Testing a bound from the variance for a quadratic-plus-quartic potential on the line

(a) A particle on the line has H = −d²/dx² + V with V = 9x⁴ − 2x² (ħ²/2m = 1). E₀ is its lowest energy among odd states. Writing ψ = xf(|x|) makes f a radial function in 3 dimensions, with ∇²f = f″ + 2f′/x and weight x². Below, x stands for |x|. The state f = φ = e^(−7x²/4) has mean energy η and variance σ². Let C = η − σ²/14, which is Temple's formula with the gap above φ in the harmonic problem whose lowest state is φ. Prove or refute the claim E₀ ≥ C.
(b) As in (a), with V = 9x⁴ − 4x².
(c) A particle on the line has H = −d²/dx² + V with V = 9x⁴ − 9x² (ħ²/2m = 1). The state f = φ = e^(−3x²/2) has mean energy η and variance σ². Let C = η − σ²/12, which is Temple's formula with the gap above φ in the harmonic problem whose lowest state is φ. The rest is as in (a).

Bounds are rounded outwards (lower ones down, upper ones up), energy variances are rounded up, and in the proof C is rounded towards E₀. Percentages come from the rounded numbers as printed.

(a) For f = φ = e^(−7x²/4), (H − 21/2)f = (9x⁴ − 57x²/4)φ. Averaging over the normalized φ², ⟨xⁿ⁺²⟩/⟨xⁿ⟩ = (n + 3)/7, so ⟨x²⟩ = 3/7, ⟨x⁴⟩ = 15/49, ⟨x⁶⟩ = 15/49 and ⟨x⁸⟩ = 135/343. Then
  (f, (H − 21/2)f) = ⟨9x⁴ − 57x²/4⟩ = 135/49 − 171/28 = −657/196
  ‖(H − 21/2)f‖² = ⟨81x⁸ − 513x⁶/2 + 3249x⁴/16⟩ = 10935/343 − 7695/98 + 48735/784 = 85185/5488
so η = 21/2 − 657/196 = 1401/196 and σ² = 85185/5488 − (657/196)² < 4.29. Exactly, σ² = 82323/19208, so C = 1401/196 − (82323/19208)/14 < 6.842. Temple's inequality would need a proof that the rest of the spectrum in this sector lies above 1401/196 + 14 = 4145/196.

For real W(x), integrating ‖f′ + Wf‖² by parts gives H = A†A + U, with A = d/dx + W and U = V + div W − W², where div W = W′ + 2W/x (it is enough to treat f that vanish near x = 0). As A†A ≥ 0, E₀ ≥ inf U, and a number lies under U if the difference can be written with no negative term. With W = kx² + bx + a, U = (9 − k²)x⁴ − 2bkx³ − (2ak + b² + 2)x² + (4k − 2ab)x + 3b − a² + 2a/x, and inf U is largest near a = 0.267, b = 1.07 and k = 2.23. For W = 11x²/5 + 11x/10 + 1/4,
  div W = 44x/5 + 33/10 + 1/(2x) and W² = 121x⁴/25 + 121x³/25 + 231x²/100 + 11x/20 + 1/16
  U = 104x⁴/25 − 121x³/25 − 431x²/100 + 33x/4 + 259/80 + 1/(2x)
  x(U − 103/15) = 104x⁵/25 − 121x⁴/25 − 431x³/100 + 33x²/4 − 871x/240 + 1/2 = (x − 1/3)²[(104/25)x(x − 1)² + (469/75)(x − 3093/3752)² + 17583/187600] + (2197/60480)(x − 9/13)² ≥ 0
so E₀ ≥ 103/15 > 6.866. That exceeds C, so the claim is true here. From above, E₀ ≤ η.

So 6.866 ≤ E₀ ≤ 7.148, a gap of 4.0% of the height above the bottom of the well (7.12). Numerically (uncertified) E₀ ≈ 7.0100. On the same scale the lower bound misses it by 2.0%, and the upper by 1.9%. C ≈ 6.8418 lies below the numerical E₀ by 2.4% of that scale. The next level in this sector is near 22.7, against η ≈ 7.15.

(b) For f = φ = e^(−7x²/4), (H − 21/2)f = (9x⁴ − 65x²/4)φ. Averaging over the normalized φ², ⟨xⁿ⁺²⟩/⟨xⁿ⟩ = (n + 3)/7, so ⟨x²⟩ = 3/7, ⟨x⁴⟩ = 15/49, ⟨x⁶⟩ = 15/49 and ⟨x⁸⟩ = 135/343. Then
  (f, (H − 21/2)f) = ⟨9x⁴ − 65x²/4⟩ = 135/49 − 195/28 = −825/196
  ‖(H − 21/2)f‖² = ⟨81x⁸ − 585x⁶/2 + 4225x⁴/16⟩ = 10935/343 − 8775/98 + 63375/784 = 127185/5488
so η = 21/2 − 825/196 = 1233/196 and σ² = 127185/5488 − (825/196)² < 5.46. Exactly, σ² = 104835/19208, so C = 1233/196 − (104835/19208)/14 < 5.901. Temple's inequality would need a proof that the rest of the spectrum in this sector lies above 1233/196 + 14 = 3977/196.

With W = kx² + bx + a, U = (9 − k²)x⁴ − 2bkx³ − (2ak + b² + 4)x² + (4k − 2ab)x + 3b − a² + 2a/x, and inf U is largest near a = 0.300, b = 0.626 and k = 2.42. For W = 19x²/8 + 5x/8 + 5/16,
  div W = 19x/2 + 15/8 + 5/(8x) and W² = 361x⁴/64 + 95x³/32 + 15x²/8 + 25x/64 + 25/256
  U = 215x⁴/64 − 95x³/32 − 47x²/8 + 583x/64 + 455/256 + 5/(8x)
  x(U − 71/12) = 215x⁵/64 − 95x⁴/32 − 47x³/8 + 583x²/64 − 3179x/768 + 5/8 = (x − 5/6)²[(x − 2/5)²(215x/64 + 9927/2048) + (2891/6144)(x − 18/35)²] + 79x²/8640 + 151x/9216 ≥ 0
so E₀ ≥ 71/12 > 5.916. That exceeds C, so the claim is true here. From above, E₀ ≤ η.

So 5.916 ≤ E₀ ≤ 6.291, a gap of 5.8% of the height above the bottom of the well (6.50). Numerically (uncertified) E₀ ≈ 6.0578. On the same scale the lower bound misses it by 2.2%, and the upper by 3.6%. C ≈ 5.9010 lies below the numerical E₀ by 2.4% of that scale. The next level in this sector is near 21.1, against η ≈ 6.29.

(c) For f = φ = e^(−3x²/2), (H − 9)f = (9x⁴ − 18x²)φ. Averaging over the normalized φ², ⟨xⁿ⁺²⟩/⟨xⁿ⟩ = (n + 3)/6, so ⟨x²⟩ = 1/2, ⟨x⁴⟩ = 5/12, ⟨x⁶⟩ = 35/72 and ⟨x⁸⟩ = 35/48. Then
  (f, (H − 9)f) = ⟨9x⁴ − 18x²⟩ = 15/4 − 9 = −21/4
  ‖(H − 9)f‖² = ⟨81x⁸ − 324x⁶ + 324x⁴⟩ = 945/16 − 315/2 + 135 = 585/16
so η = 9 − 21/4 = 15/4 and σ² = 585/16 − (21/4)² = 9. So C = 15/4 − 9/12 = 3. Temple's inequality would need a proof that the rest of the spectrum in this sector lies above 15/4 + 12 = 63/4.

With W = bx² + a, U = (9 − b²)x⁴ − (2ab + 9)x² + 4bx − a² + 2a/x, and inf U is largest near a = 0.163 and b = 2.52. For W = 41x²/16 + 5/32,
  div W = 41x/4 + 5/(16x) and W² = 1681x⁴/256 + 205x²/256 + 25/1024
  U = 623x⁴/256 − 2509x²/256 + 41x/4 − 25/1024 + 5/(16x)
  x(U − 31/10) = 623x⁵/256 − 2509x³/256 + 41x²/4 − 15997x/5120 + 5/16 = (x − 1)²[(x − 1/5)²(623x/256 + 1549/320) + (x − 1/3)² + 107x/19200 + 559/72000] + 9x²/128 + 3x/5120 ≥ 0
so E₀ ≥ 31/10 = 3.1. That exceeds C, so the claim is true here.

Upper bound. The mean energy of any trial state is at least E₀. The state f = e^(−ax²/2) has ⟨xⁿ⁺²⟩/⟨xⁿ⟩ = (n + 3)/(2a), and kinetic energy 3a/2. So ⟨H⟩ = 3a/2 + 135/(4a²) − 27/(2a), which has a minimum near a = 2.73, and a = 3 gives E₀ ≤ 9/2 + 15/4 − 9/2 = 15/4 = 3.75.

A more flexible state does better. Take f = (1 + 5x²/3)φ with φ = e^(−2x²), so that f′/φ = −20x³/3 − 2x/3. Averaging over the normalized φ², ⟨xⁿ⁺²⟩/⟨xⁿ⟩ = (n + 3)/8, so ⟨x²⟩ = 3/8, ⟨x⁴⟩ = 15/64, ⟨x⁶⟩ = 105/512 and ⟨x⁸⟩ = 945/4096. Then
  norm = ⟨25x⁴/9 + 10x²/3 + 1⟩ = 125/192 + 5/4 + 1 = 557/192
  kinetic = ⟨400x⁶/9 + 80x⁴/9 + 4x²/9⟩ = 875/96 + 25/12 + 1/6 = 1091/96
  potential = ⟨25x⁸ + 5x⁶ − 21x⁴ − 9x²⟩ = 23625/4096 + 525/512 − 315/64 − 27/8 = −6159/4096
and E₀ ≤ (1091/96 − 6159/4096)/(557/192) < 3.400.

So 3.100 ≤ E₀ ≤ 3.400, a gap of 5.3% of the height above the bottom of the well (5.61). Numerically (uncertified) E₀ ≈ 3.3590. On the same scale the lower bound misses it by 4.6%, and the upper bounds 3.750 and 3.400 by 7.0% and 0.73%. C = 3 lies below the numerical E₀ by 6.4% of that scale. The next level in this sector is near 17.0, against η ≈ 3.75.